Is Seidl's plan optimal for three electrons with a softened Coulomb repulsion?

On a continuous line, the unit cells from x = 0 to 8 have constant densities ρ = A 0.55, B 0.95, C 0.55, D 0.35, E 0.2, F 0.15, G 0.15, H 0.1. Pairs at distance d repel with w = 1/√(d² + 2.25). V is the least mean repulsion of any plan, a joint distribution of the 3 positions with density ρ.

Bounds on V are rounded outwards (lower ones down, upper ones up), and percentages come from the printed numbers. Numbers after “at least” are rounded down, and those after “within” up, as is the constant κ.

With ∫xρ = 7.75 and ∫x²ρ = 30.800, the mean d² of a pair is at most (30.800 − 60.063/3) ≈ 10.78, which would need a fixed centre of mass. As w is falling and convex in d², V ≥ 0.831.

The running totals of ρ are 0.55, 1.5, 2.05, 2.4, 2.6, 2.75, 2.9, 3. Seidl's plan puts particles where they reach t, t + 1 and t + 2, for t uniform in (0, 1), moving linearly through
t | positions | repulsion, at the unrounded positions
0 | 0, 1.47, 2.91 | 1.263
0.05 | 0.09, 1.53, 3 | 1.263
0.4 | 0.73, 1.89, 4 | 1.191
0.5 | 0.91, 2, 4.5 | 1.139
0.55 | 1, 2.09, 4.75 | 1.114
0.6 | 1.05, 2.18, 5 | 1.083
0.75 | 1.21, 2.45, 6 | 0.972
0.9 | 1.37, 2.73, 7 | 0.886
1 | 1.47, 2.91, 8 | 0.819
Integrating over t gives V ≤ 1.097283. The plan would be optimal if w were convex in d, but w is concave below d ≈ 1.06. The tangent at d = 1.91 stays under w down to 0, and using it on that stretch makes w convex and gives V ≥ 1.084426. The two differ because neighbours come within 1.10.

A plan on cell centres becomes a continuous one, with the same distances, when all particles slide together across their cells. This one gives V ≤ 1.135:
probability | cells | d | repulsion, rounded
0.35 | ABD | 1, 3, 2 | 0.555 + 0.298 + 0.400 = 1.253
0.05 | ACC | 2, 2, 0 | 0.400 + 0.400 + 0.667 = 1.467
0.05 | ACE | 2, 4, 2 | 0.400 + 0.234 + 0.400 = 1.034
0.1 | ACF | 2, 5, 3 | 0.400 + 0.192 + 0.298 = 0.890
0.15 | BBE | 0, 3, 3 | 0.667 + 0.298 + 0.298 = 1.263
0.05 | BCF | 1, 4, 3 | 0.555 + 0.234 + 0.298 = 1.087
0.15 | BCG | 1, 5, 4 | 0.555 + 0.192 + 0.234 = 0.981
0.1 | BCH | 1, 6, 5 | 0.555 + 0.162 + 0.192 = 0.909

For a lower bound, take any plan and round each coordinate up or down at random, independently and without bias, to a mesh of spacing h. That adds a variance of h²/6 on average, so if w″ ≤ κ the repulsion rises by at most κh²/6 for each pair, or κh²/2 in all. Here w″ peaks at d² = 3.375, and κ = 0.06 suffices. Whatever the plan, each cell's weight goes equally to its ends, giving node occupations m. So for any potential u on the nodes, the rounded plan costs at least the mesh bound, Σmu + min(repulsion − Σu), minimized over all their configurations. For h = 1, with an optimal u rounded:
x = 0, 1, 2, 3, 4, 5, 6, 7, 8: m = 0.275, 0.75, 0.75, 0.45, 0.275, 0.175, 0.15, 0.125, 0.05; u = 0.517, 0.735, 0.74, 0.65, 0.431, 0.265, 0.158, 0.065, 0
Rounded down, Σmu is 1.7376 and the minimum is −0.6543, with particles at 1, 3 and 7.

Finer meshes, with upper bounds from sliding plans across cells of side h (the best of which stands for V in gap/V), give
h | nodes | mesh bound | κh²/2, rounded up | V ≥ | V ≤ | gap/V | time
1 | 9 | 1.083 | 0.030 | 1.053 | 1.135 | 7.5% | 0.01 s
1/2 | 17 | 1.0967 | 0.0075 | 1.0892 | 1.1035 | 1.3% | <0.01 s
1/4 | 33 | 1.0966 | 0.0019 | 1.0947 | 1.0991 | 0.40% | 0.02 s
1/8 | 65 | 1.09687 | 0.00047 | 1.09640 | 1.09760 | 0.11% | 0.04 s
1/16 | 129 | 1.096983 | 0.000118 | 1.096865 | 1.097144 | 0.025% | 0.3 s
1/32 | 257 | 1.097011 | 0.000030 | 1.096981 | 1.097048 | 0.0061% | 2 s

In the finest mesh plan, particles can coincide, and the centre of mass has variance 0.56, against 0.58 in Seidl's. A particle's mean distance to its nearest neighbour, by its cell, is (uncertified)
cell | A | B | C | D | E | F | G | H
Seidl's plan | 1.26 | 1.27 | 1.26 | 1.79 | 2.48 | 3.18 | 3.91 | 4.68
mesh plan | 1.30 | 1.23 | 1.30 | 1.75 | 2.55 | 3.18 | 3.91 | 4.68

The best of these bounds are 1.096981 ≤ V ≤ 1.097048, so Seidl's plan is too high by at least 0.021%. Changing the range in w = 1/√(d² + s), and taking the better of the mesh h = 1/16 and the bounds from Seidl's plan:
s | V ≥ | V ≤ | Seidl's plan | which is
0.25 | 1.4112 | 1.4113 | 1.4113 | optimal, as the tangent at d = 0.64 leaves w unchanged at all its distances
1 | 1.25553 | 1.25599 | 1.25599 | within 0.037%, but not proved optimal
6.25 | 0.84795 | 0.84806 | 0.85104 | too high by at least 0.35%
20.25 | 0.56587 | 0.56590 | 0.57054 | too high by at least 0.81%